Temple and Schur bounds for Cr₂Ni₂Cu as a 5-site fragment of the honeycomb lattice

Site 1 is Cu²⁺ (s = 1/2); sites 2, 3 are Cr³⁺ (s = 3/2); sites 4, 5 are Ni²⁺ (s = 1). H = Σ J Sᵢ·Sⱼ over 4 bonds (model values, cm⁻¹):
J = 16 on 1–3, 3–5
J = 8 on 2–4, 3–4
Bound E(S), the lowest energy of total spin S, and find the ground state's spin.

Bounds are rounded outwards (lower ones down, upper ones up), and the squared elements w and the terms of Schur's sum are rounded up. Errors and differences come from the printed numbers.

With S(…) summing spins, H is H₀ = 16 S(1,5)·S₃ + 8 S(1,2,3,5)·S₄ plus V = −8 S₁·S₄ − 8 S₄·S₅. If S(1,5), S(1,3,5) and S(1,2,3,5) have spins a, b and c, H₀ has Kambe's levels ε = −8 a(a+1) + 8 b(b+1) − 4 c(c+1) + 4 S(S+1) − 38. Piece by piece,
  −8 S₁·S₄ ≥ −8×(1/2)×1 = −4
  −8 S₄·S₅ ≥ −8×1×1 = −8
So V ≥ −4 − 8 = −12.

By Weyl, a sector's nth level is at least its nth ε − 12; ρ is this bound for n = 2. Its first Kambe state has ⟨H⟩ = η ≥ E, where each bond of V adds J × projection factors × the dot product of the groups it joins. V's squared elements w to other states follow from 6j symbols, and only nonzero ones are listed. Temple gives E ≥ η − Σw/(ρ − η) if η < ρ. The Schur complement gives E ≥ L if L < ρ and Σ w/(ε − 12 − L) ≤ η − L.

S = 1/2, 10 multiplets: (a, b, c) = (3/2, 0, 3/2) at ε = −80, (3/2, 1, 3/2) at −64, (3/2, 1, 1/2) at −52, (1/2, 1, 3/2) at −40, …
  η = −80 + 0 + 0 = −80, and ρ = −76.
  To (3/2, 1, 3/2) at −64: w = (−8 − 2×8)²×25/108 < 133.4
  To (3/2, 1, 1/2) at −52: w = (−8 − 2×8)²×5/108 < 26.67
  Temple: E ≥ −80 − 160.07/4 ≥ −120.02, worse than Weyl's −92.
  Schur: L = −90.33 works, as 133.4/14.33 + 26.67/26.33 ≤ 9.31 + 1.013 = 10.323 ≤ 10.33.

S = 3/2, 15 multiplets: (a, b, c) = (3/2, 1, 5/2) at ε = −72, (3/2, 0, 3/2) at −68, (3/2, 1, 3/2) at −52, (1/2, 1, 5/2) at −48, …
  η = −72 − 8×(1/15)×(−7/2) − 8×(2/15)×(−7/2) = −66.4, and ρ = −80.
  To (3/2, 0, 3/2) at −68: w = (−8 − 2×8)²×1/8 = 72
  To (3/2, 1, 3/2) at −52: w = (−8 − 2×8)²×3/200 = 8.64
  To (3/2, 2, 5/2) at −40: w = (−8 − 2×8)²×7/125 = 32.256
  To (3/2, 2, 3/2) at −20: w = (−8 − 2×8)²×1/250 = 2.304
  Temple fails, as η ≥ ρ.
  Schur: L = −84.37 works, as 72/4.37 + 8.64/20.37 + 32.256/32.37 + 2.304/52.37 ≤ 16.476 + 0.425 + 0.997 + 0.044 = 17.942 ≤ 17.97. Weyl's −84 is better.

Diagonalization certifies −86.0673 ≤ E(1/2) ≤ −86.0672. Errors from that upper end, relative to η − E ≈ −80 + 86.0672 = 6.0672, with Schur and Ritz keeping the lowest Kambe states exactly:
  Weyl: ≥ −92 (97.8%)
  Temple: ≥ −120.02 (560%)
  1 state: ≥ −90.33 (70%), ≤ −80 (100%)
  2 states: ≥ −86.34 (4.5%), ≤ −85.51 (9.2%)
  3 states: ≥ −86.165 (1.6%), ≤ −85.88 (3.1%)
  5 states: ≥ −86.082 (0.24%), ≤ −86.030 (0.61%)
  9 states: ≥ −86.0673 (<0.01%), ≤ −86.0671 (<0.01%)
Second-order perturbation theory, −80 − 133.4/16 − 26.67/28 ≈ −89.29, is too low by 53% of η − E.

For other spins Weyl gives E(5/2) ≥ −64 from (3/2, 1, 5/2), E(7/2) ≥ −36 from (3/2, 1, 5/2), E(9/2) ≥ 4 from (3/2, 2, 7/2), and no less for the rest. So S = 1/2 is lowest, by between −84 + 86.0672 = 2.0672 and −66.4 + 86.0673 = 19.6673 cm⁻¹.